The three lowest S° levels of three bosons on a centre of charge 10, by Lehmann's method

Three identical spinless bosons of unit mass and charge −1 move around a fixed charge Z = 10. In the continuum and in atomic units, H = Σᵢ(pᵢ²/2 − 10/rᵢ) + Σᵢ<ⱼ 1/rᵢⱼ. The sector S° has L = 0 and odd parity, with multiplets at E₁ ≤ E₂ ≤ …. Enclose E₁, E₂ and E₃.

Bounds and ranges are rounded outwards (lower ends down, upper ends up), with c and η rounded up. Gaps and the last table's ranges come from the printed numbers.

For a large nuclear charge Z, first-order perturbation theory gives:
order as Z → ∞ | configuration | energy | at Z = 10
1 | 94.5% 2p3p4p and 5.5% 2p3d4d | −(61/288)Z² + 0.1716Z | −19.46
2 | 94.5% 2p3d4d and 5.5% 2p3p4p | −(61/288)Z² + 0.1996Z | −19.18
3 | 96.5% 2p3p5p and 3.5% 2p3d5d | −(361/1800)Z² + 0.1447Z | −18.61
4 | 96.5% 2p3d5d and 3.5% 2p3p5p | −(361/1800)Z² + 0.1649Z | −18.41

Lehmann's method needs a proved count of the S° levels below some ρ. Bazley's inequality 1/r₁₂ ≥ P(P r₁₂ P)⁻¹P gives solvable Hamiltonians below H, where P projects on pairs from a set of hydrogenic and compact Slater-type orbitals. All omitted orbitals of each l are lowered to the first of them (marked ≥) and feel no repulsion, so the lowest state that uses one is infinitely degenerate, and caps every bound.
orbitals | states | cap (core + omitted orbitals) | E₁ ≥ | E₂ ≥ | E₃ ≥ | E₄ ≥
no repulsion | – | – | −21.181 | −21.181 | −20.056 | −20.056
2p–5p, 3d–5d | 16 | 2p + ≥4f, ≥4f at −18.750 | −19.600 | −19.377 | −18.750 | −18.750
2p–6p, 3d–6d, 4f | 46 | Pᵉ + ≥7p at −18.318 | −19.592 | −19.365 | −18.722 | −18.556
2p–8p, 3d–8d, 4f + 2 compact | 191 | Pᵉ + ≥9p at −17.899 | −19.564 | −19.355 | −18.697 | −18.547
2p–8p, 3d–8d, 4f + 14 compact | 703 | Pᵉ + ≥9p at −17.883 | −19.534 | −19.293 | −18.671 | −18.501
2p–10p, 3d–10d, 4f–5f + 25 compact | 2635 | Pᵉ + ≥11p at −17.678 | −19.533 | −19.287 | −18.669 | −18.492

From above, 500 Gaussians exp(−Σ aᵢⱼ rᵢ·rⱼ) times u·(v × w), with u, v and w linear in the rᵢ, projected on S°, give E₁ ≤ −19.5324729, E₂ ≤ −19.284551 and E₃ ≤ −18.668447. E₁ and E₂ are at least 0.24 apart; E₂ and E₃ are at least 0.61 apart; E₃ and E₄ are at least 0.17 apart. So exactly three levels lie below ρ = −18.492.

If (H − x)(H − ρ)/(H + c) is negative on a j-dimensional trial space, with H + c > 0, at least j levels lie between x and ρ. For normalized Ritz vectors ψᵢ with values Uᵢ, the inverse is needed only on Rᵢ = (H − Uᵢ)ψᵢ, and only from above (Goerisch). Split H into kinetic and potential energy, T + V. In this sector H ≥ −19.533, so a dilation gives 0.81T + V ≥ −19.533/0.81. Hence H + c ≥ 0.19(T + 4) for c = 24.88 ≥ 0.19 × 4 + 19.533/0.81. Heat kernels then give a matrix η ≥ ⟨Rᵢ,(T + 4)⁻¹Rⱼ⟩. As (ρ + c)/0.19 ≤ 33.7, level i loses about 33.7ηᵢᵢ/(ρ − Uᵢ) while that is well below the spacings. Otherwise a higher vector's loss can drag down the levels beneath it. The proved bounds solve the whole 3×3 problem, in ball arithmetic.
20 Gaussians (1.4 s):
  U₁ = −19.520, ‖R₁‖² = 3.94, η₁₁ = 0.00788, proved E₁ ≥ −20.334
  U₂ = −19.259, ‖R₂‖² = 3.97, η₂₂ = 0.0140, proved E₂ ≥ −19.845
  U₃ = −18.650, ‖R₃‖² = 3.99, η₃₃ = 0.0109, proved E₃ ≥ −19.74
60 Gaussians (4.1 s):
  U₁ = −19.5315, ‖R₁‖² = 0.453, loss ≈ 33.7 × 7.36×10⁻⁴/1.04 = 0.024, proved E₁ ≥ −19.5557
  U₂ = −19.2828, ‖R₂‖² = 0.704, loss ≈ 33.7 × 0.00138/0.791 = 0.059, proved E₂ ≥ −19.3408
  U₃ = −18.667, ‖R₃‖² = 0.537, loss ≈ 33.7 × 9.25×10⁻⁴/0.175 = 0.18, proved E₃ ≥ −18.840
200 Gaussians (21 s):
  U₁ = −19.532459, ‖R₁‖² = 0.0289, loss ≈ 33.7 × 1.37×10⁻⁵/1.04 = 4.4×10⁻⁴, proved E₁ ≥ −19.532900
  U₂ = −19.28451, ‖R₂‖² = 0.0366, loss ≈ 33.7 × 3.76×10⁻⁵/0.793 = 0.0016, proved E₂ ≥ −19.28611
  U₃ = −18.66841, ‖R₃‖² = 0.0386, loss ≈ 33.7 × 2.84×10⁻⁵/0.176 = 0.0054, proved E₃ ≥ −18.67382
500 Gaussians (130 s):
  U₁ = −19.5324729, ‖R₁‖² = 0.00183, loss ≈ 33.7 × 9.29×10⁻⁷/1.04 = 3.0×10⁻⁵, proved E₁ ≥ −19.5325030
  U₂ = −19.284551, ‖R₂‖² = 0.00405, loss ≈ 33.7 × 2.68×10⁻⁶/0.793 = 1.1×10⁻⁴, proved E₂ ≥ −19.284666
  U₃ = −18.668447, ‖R₃‖² = 0.00333, loss ≈ 33.7 × 1.87×10⁻⁶/0.176 = 3.6×10⁻⁴, proved E₃ ≥ −18.668802

Lower bounds with 500 Gaussians, and gaps relative to binding energies of about 2.27, 2.02 and 1.40:
method | E₁ | E₂ | E₃
comparison Hamiltonian | −19.533 (0.023%) | −19.287 (0.12%) | −18.669 (0.040%)
Lehmann without the weight 1/(H + c) | −19.53424 (0.078%) | −19.28967 (0.25%) | −18.6874 (1.4%)
one vector, ρ = the next comparison level | −19.532580 (0.0047%) | −19.284694 (0.0071%) | −18.668802 (0.025%)
one vector, ρ = the bound just proved for the level above | −19.532579 (0.0047%) | −19.284694 (0.0071%) | −18.668802 (0.025%)
all three vectors together | −19.5325030 (0.0013%) | −19.284666 (0.0057%) | −18.668802 (0.025%)
For E₁, moving ρ from −19.287 to −18.492 by including the higher vectors narrows the gap by a factor of 3.6.

Only a core of unnatural parity couples with a free boson to S°. The S° continuum starts at the lowest Pᵉ level of two bosons, which a separate calculation puts in [−17.263665, −17.263663]. The best enclosures follow, with each binding energy also written as 32/ν². The last two columns are the trial states', and uncertified.
i | Eᵢ | Eᵢ − E₁ | binding | ν | ⟨Σrᵢ⟩ | repulsion
1 | [−19.5325030, −19.5324729] | 0 | [2.268807, 2.268840] | [3.755545, 3.755574] | 4.39 | 1.579
2 | [−19.284666, −19.284551] | [0.24780, 0.24796] | [2.02088, 2.02101] | [3.97915, 3.97929] | 4.12 | 1.793
3 | [−18.668802, −18.668447] | [0.86367, 0.86406] | [1.40478, 1.40514] | [4.77216, 4.77278] | 6.00 | 1.327